Order of two Bloch levels at Z in a tetragonal lattice with space group P4/mcc

A particle in the infinite continuum has H = −∇² + V, with

V = 0.8 C₁ − 0.5 C₂ + 0.3 C₃
C₁ = cos x cos y
C₂ = cos x cos 2z + cos y cos 2z
C₃ = sin 2x sin y cos z − sin x sin 2y cos z

The coordinates are the phases bᵢ·r of the cell's reciprocal basis, so ∇² = ∂x² + ∂y² + 0.75∂z², with energies in units of ħ²b₁²/2m. Reciprocal vectors G = (h, j, l) have integer entries, and |G|² = h² + j² + 0.75l².

At Bloch vector k = (0, 0, 1/2), sector A is odd under (x, y, z) → (−x, −y, −z) and (−y, x, −z). Sector B is even under (−y, x, −z), and odd under (x, y, −z). Bound their lowest levels, E_A and E_B, and Δ = E_B − E_A.

Bounds are rounded outwards (lower ones down, upper ones up), and each term in a sum's upper bound is rounded up. Percentages and bounds on Δ come from the printed numbers.

Term by term V ≥ −(0.8×1 + 0.5×2 + 0.3×2) = −2.4, and subdividing the cell proves V ≥ v = −0.905.

Sector A has symmetrized waves of kinetic energy 0.1875, 1.1875, 1.6875, …, of which eight are needed.

function | kinetic energy t | mean square
f₁ = sin(z/2) | 0.1875 | 1/2
f₂ = cos x cos y sin(z/2) | 2.1875 | 1/8
f₃ = cos x sin(3z/2) + cos y sin(3z/2) | 2.6875 | 1/2
f₄ = cos(2x + y) sin(z/2) + cos(x − 2y) sin(z/2) | 5.1875 | 1/2
f₅ = cos(2x − y) sin(z/2) + cos(x + 2y) sin(z/2) | 5.1875 | 1/2
f₆ = cos x sin(5z/2) + cos y sin(5z/2) | 5.6875 | 1/2
f₇ = cos(2x + y) sin(3z/2) + cos(x − 2y) sin(3z/2) | 6.6875 | 1/2
f₈ = cos(2x − y) sin(3z/2) + cos(x + 2y) sin(3z/2) | 6.6875 | 1/2

C₁f₁ = f₂
C₂f₁ = −(1/2) f₃ + (1/2) f₆
C₃f₁ = (1/4) f₄ − (1/4) f₅ − (1/4) f₇ + (1/4) f₈
Vf₁ = 0.8 f₂ + 0.25 f₃ + 0.075 f₄ − 0.075 f₅ − 0.25 f₆ − 0.075 f₇ + 0.075 f₈

So f₁ has energy θ = 0.1875, and squared couplings (after normalization) w₂ = 0.8²/4 = 0.16, w₃ = 0.25² = 0.0625, w₄ = 0.075² = 0.005625, w₅ = 0.075² = 0.005625, w₆ = 0.25² = 0.0625, w₇ = 0.075² = 0.005625 and w₈ = 0.075² = 0.005625. Orthogonal to f₁, H ≥ t + v ≥ 1.1875 − 0.905 = 0.2825. By the Schur complement, any E below 0.2825 with Σ w/(t + v − E) ≤ θ − E is a lower bound. At E = 0 the sum is 0.16/1.2825 + 0.0625/1.7825 + 0.01125/4.2825 + 0.0625/4.7825 + 0.01125/5.7825 ≤ 0.125 + 0.036 + 0.003 + 0.014 + 0.002 = 0.180, and θ − E = 0.1875, so E_A ≥ 0. Temple's inequality, with variance Σw = 0.3075 and the second level at least 0.2825, gives 0.1875 − 0.3075/0.095 ≥ −3.05. V averages 0 in f₂, so f₁ + u f₂ has energy (0.1875 + 0.4 u + 0.546875 u²)/(1 + 0.25 u²), and u = −0.39 gives E_A ≤ 0.12.

Sector B starts at t = 1.1875, 2.1875, 2.6875, …, of which 13 are needed.

function | t | mean square
g₁ = cos x sin(z/2) − cos y sin(z/2) | 1.1875 | 1/2
g₂ = sin x sin y sin(z/2) | 2.1875 | 1/8
g₃ = sin x sin y sin(3z/2) | 3.6875 | 1/8
g₄ = cos(2x + y) sin(z/2) − cos(x − 2y) sin(z/2) | 5.1875 | 1/2
g₅ = cos(2x − y) sin(z/2) − cos(x + 2y) sin(z/2) | 5.1875 | 1/2
g₆ = cos 2x sin(3z/2) − cos 2y sin(3z/2) | 5.6875 | 1/2
g₇ = sin 2x sin 2y sin(z/2) | 8.1875 | 1/8
g₈ = cos 2x sin(5z/2) − cos 2y sin(5z/2) | 8.6875 | 1/2
g₉ = sin 2x sin 2y sin(3z/2) | 9.6875 | 1/8
g₁₀ = cos(3x + y) sin(z/2) − cos(x − 3y) sin(z/2) | 10.1875 | 1/2
g₁₁ = cos(3x − y) sin(z/2) − cos(x + 3y) sin(z/2) | 10.1875 | 1/2
g₁₂ = cos(3x + y) sin(3z/2) − cos(x − 3y) sin(3z/2) | 11.6875 | 1/2
g₁₃ = cos(3x − y) sin(3z/2) − cos(x + 3y) sin(3z/2) | 11.6875 | 1/2

C₁g₁ = −(1/2) g₁ + (1/4) g₄ + (1/4) g₅
C₂g₁ = −(1/4) g₆ + (1/4) g₈
C₃g₁ = −(1/2) g₂ + (1/2) g₃ + (1/2) g₇ − (1/2) g₉ + (1/8) g₁₀ − (1/8) g₁₁ − (1/8) g₁₂ + (1/8) g₁₃
Vg₁ = −0.4 g₁ − 0.15 g₂ + 0.15 g₃ + 0.2 g₄ + 0.2 g₅ + 0.125 g₆ + 0.15 g₇ − 0.125 g₈ − 0.15 g₉ + 0.0375 g₁₀ − 0.0375 g₁₁ − 0.0375 g₁₂ + 0.0375 g₁₃

Here θ = 1.1875 − 0.4 = 0.7875, and w₂ = 0.15²/4 = 0.005625, w₃ = 0.15²/4 = 0.005625, w₄ = 0.2² = 0.04, w₅ = 0.2² = 0.04, w₆ = 0.125² = 0.015625, w₇ = 0.15²/4 = 0.005625, w₈ = 0.125² = 0.015625, w₉ = 0.15²/4 = 0.005625, w₁₀ = 0.0375² = 9/6400, w₁₁ = 0.0375² = 9/6400, w₁₂ = 0.0375² = 9/6400 and w₁₃ = 0.0375² = 9/6400. E must stay below 2.1875 − 0.905 = 1.2825. At E = 0.743 the sum is 0.005625/0.5395 + 0.005625/2.0395 + 0.08/3.5395 + 0.015625/4.0395 + 0.005625/6.5395 + 0.015625/7.0395 + 0.005625/8.0395 + 0.0028125/8.5395 + 0.0028125/10.0395 ≤ 0.0105 + 0.0028 + 0.0227 + 0.0039 + 0.0009 + 0.0023 + 0.0007 + 0.0004 + 0.0003 = 0.0445, and θ − E = 0.0445, so E_B ≥ 0.743. Temple's inequality, with variance Σw = 0.139375, gives 0.7875 − 0.139375/0.495 ≥ 0.505. V averages 0 in g₄, so g₁ + u g₄ has energy (0.7875 + 0.4 u + 5.1875 u²)/(1 + u²), and u = −0.045 gives E_B ≤ 0.779.

So far 0.623 ≤ Δ ≤ 0.779, which already puts A lower. Now let P project on a sector's n functions of least kinetic energy, listed above or not. Ritz's upper bound ignores the rest. Schur's lower bound keeps the couplings to them, but lowers V to −0.905 among them. Aronszajn's lowers W = V + 0.905 ≥ 0 to WP(PWP)⁻¹PW, and also bounds the second level, which Temple's inequality needs.

sector | n | Ritz (upper) | Schur | Aronszajn | Temple | (upper − best lower)/splitting | time
A | 1 | 0.19 | 0.00 | 0.03 | −3.05 | 24% | 5 ms
A | 3 | 0.19 | 0.00 | 0.03 | −0.09 | 24% | 5 ms
A | 7 | 0.096 | 0.080 | 0.081 | 0.037 | 2.2% | 6 ms
A | 16 | 0.08368 | 0.08338 | 0.08339 | 0.08147 | 0.043% | 7 ms
A | 36 | 0.083449 | 0.083418 | 0.083418 | 0.083095 | 0.0046% | 11 ms
A | 83 | 0.08341998 | 0.08341995 | 0.08341995 | 0.08341950 | 4.5×10⁻⁶% | 25 ms
B | 1 | 0.788 | 0.743 | 0.746 | 0.516 | 6.2% | 6 ms
B | 3 | 0.784 | 0.750 | 0.752 | 0.683 | 4.8% | 6 ms
B | 7 | 0.7633 | 0.7556 | 0.7557 | 0.7298 | 1.1% | 7 ms
B | 18 | 0.75728 | 0.75652 | 0.75654 | 0.75209 | 0.11% | 8 ms
B | 42 | 0.7565985 | 0.7565913 | 0.7565914 | 0.7565051 | 0.0011% | 13 ms

Hence 0.67317142 ≤ Δ ≤ 0.67317855, and A is lower. Among all the levels at this k (uncertified), E_A is shared by bands 1 and 2 and E_B is shared by bands 3 and 4.

First-order perturbation theory gives Δ = 0.6. Second order gives 0.1875 − 0.16/2 − 0.0625/2.5 − 0.01125/5 − 0.0625/5.5 − 0.01125/6.5 ≈ 0.0672 for A, which is provably too low, by about 2.4% of |Δ|. For B it gives 0.7875 − 0.005625/1 − 0.005625/2.5 − 0.08/4 − 0.015625/4.5 − 0.005625/7 − 0.015625/7.5 − 0.005625/8.5 − 0.0028125/9 − 0.0028125/10.5 ≈ 0.7520, which is provably too low, by about 0.68% of |Δ|.

Against E_A ≈ 0.08342, at n = 7 the Ritz value, 0.09555, is 0.01213 too high and the Schur bound, 0.08082, is 0.00260 too low. The omitted part of the state has mean kinetic energy 5.8 and mean potential 0.10 (uncertified), where the bound assumes −0.905. Giving every omitted function the least of their kinetic energies, 4.6875, makes the Schur bound 0.07619, which multiplies its error by 2.8. Using the floor −2.4 instead makes the Schur bound 0.07408, which multiplies its error by 3.6.